Closed-form bounds for a 15-site piece of the square lattice in the Hubbard model

The sites, with one orbital each, lie on a square grid:

 1   2   3   4   5
 6   7       8   9
10  11  12  13  14
            15

The 19 nearest-neighbour bonds are 1–2–3–4–5, 6–7, 8–9, 10–11–12–13–14, 1–6, 2–7, 4–8, 5–9, 6–10, 7–11, 8–13, 9–14 and 13–15. The Hamiltonian is H = −t Σ hᵢⱼ + U Σ nᵢ↑nᵢ↓, where hᵢⱼ = Σσ (c†ᵢσ cⱼσ + h.c.) hops along a bond. Here t = 1 and U = 2.4, so energies are in units of t.

We bracket E₀, the lowest energy of this finite lattice model with 15 electrons, from the bond graph and its spectrum. Working figures are rounded, while bounds come from interval arithmetic.

Bounds are rounded outwards (lower ones down, upper ones up), and working figures to the nearest. Gaps and percentages come from the printed bounds, and a percentage after “at least” is rounded down.

The graph is bipartite, with the nine sites 1, 3, 5, 7, 8, 10, 12, 14 and 15 on one sublattice and six on the other, so by Lieb's theorem the ground state has spin 3/2. Its adjacency matrix A has three zero eigenvalues, and the others are ±x, where y = x² solves y⁶ − 19y⁵ + 130y⁴ − 392y³ + 527y² − 293y + 46 = 0. So x = 2.6859, 2.4403, 1.8099, 1.1422, 1 and 0.5005. Dropping the repulsion gives E₀ ≥ −2Σx ≥ −19.158.

At half filling the repulsion equals 1.2Σ(nᵢ − 1)². Give each site all of its repulsion and half of each hop. Its d neighbours act as one orbital with hopping √d/2, so that star's lowest energy is 0.6 − √(0.36 + d). With one of degree 1, six of degree 2, seven of degree 3 and one of degree 4, E₀ ≥ −0.5662 − 6×0.9363 − 7×1.2331 − 1.4881 = −16.3038.

Langer and Mattis's bound splits H − 9 by spin, into two copies of Tσ + 0.6Σsᵢ(nᵢσ − ½), where Tσ is one spin's hopping and sᵢ = 2nᵢ,−σ − 1 = ±1 is conserved. With s the diagonal matrix of those signs, each is at least −½tr√(A² + 0.36 − 0.6(As + sA)). Changing sign on one sublattice reverses only the last term, so by concavity it can be dropped:
E₀ ≥ 9 − tr√(A² + 0.36) ≈ 9 − 2(2.7521 + 2.5130 + 1.9068 + 1.2902 + 1.1662 + 0.7813) − 3×0.6 = −13.6192, and the certified bound is E₀ ≥ −13.620.

For upper bounds, let the two spins fill the negative levels of −A with opposite staggered potentials ±Δ. At Δ = 0.7, with ω = √(x² + Δ²), each eigenvalue ±x contributes −x²/ω to the hopping energy and Δ/ω to the total staggered moment.

x | eigenvalues | ω | x²/ω | Δ/ω
2.6859 | 2 | 2.7756 | 2.5991 | 0.2522
2.4403 | 2 | 2.5387 | 2.3457 | 0.2757
1.8099 | 2 | 1.9406 | 1.6880 | 0.3607
1.1422 | 2 | 1.3396 | 0.9739 | 0.5225
1.0000 | 2 | 1.2207 | 0.8192 | 0.5734
0.5005 | 2 | 0.8605 | 0.2911 | 0.8135
0.0000 | 3 | 0.7000 | 0.0000 | 1.0000

The hopping energy is −17.4340, and the moment per site is m = 0.57307. Each site's double occupancy is (1 − mᵢ²)/4, and uneven moments only lower the total, so this spin-density wave's repulsion is at most 9(1 − m²) ≈ 6.0443, and E₀ ≤ −11.389. A self-consistent unrestricted determinant reaches −11.487, with |n↑ − n↓| = 0.77 (15), 0.64 (5), 0.63 (8, 14), 0.61 (1, 7, 10), 0.57 (12), 0.53 (3), 0.50 (6), 0.48 (9), 0.43 (2, 4), 0.42 (11) and 0.35 (13) on the sites in brackets.

A product of singlets puts the two-electron ground state on 2–7, 4–8, 6–10, 9–14, 11–12 and 13–15 (1.2 − √5.44 = −1.1324 each), and leaves one electron on each of sites 1, 3 and 5. The other 13 bonds average to zero, so E₀ ≤ −6.794.

With the unrestricted determinant, −13.620 ≤ E₀ ≤ −11.487, a gap of 19% of that state's binding energy from separate sites. A matrix-product state of bond dimension 200 reaches −12.293, so at least 37% of that gap is on the upper side. Redoing the closed-form constructions at other U gives:

U | E₀ ≥ | ≤ spin-density wave | ≤ product of singlets | gap to the best of these
0.5 | −17.739 | −17.372 | −10.593 | 2.1%
1 | −16.475 | −15.628 | −9.369 | 5.4%
2 | −14.347 | −12.471 | −7.416 | 15%
4 | −11.244 | −8.187 | −4.970 | 37%
8 | −7.605 | −4.555 | −2.832 | 67%
16 | −4.417 | −2.349 | −1.477 | 88%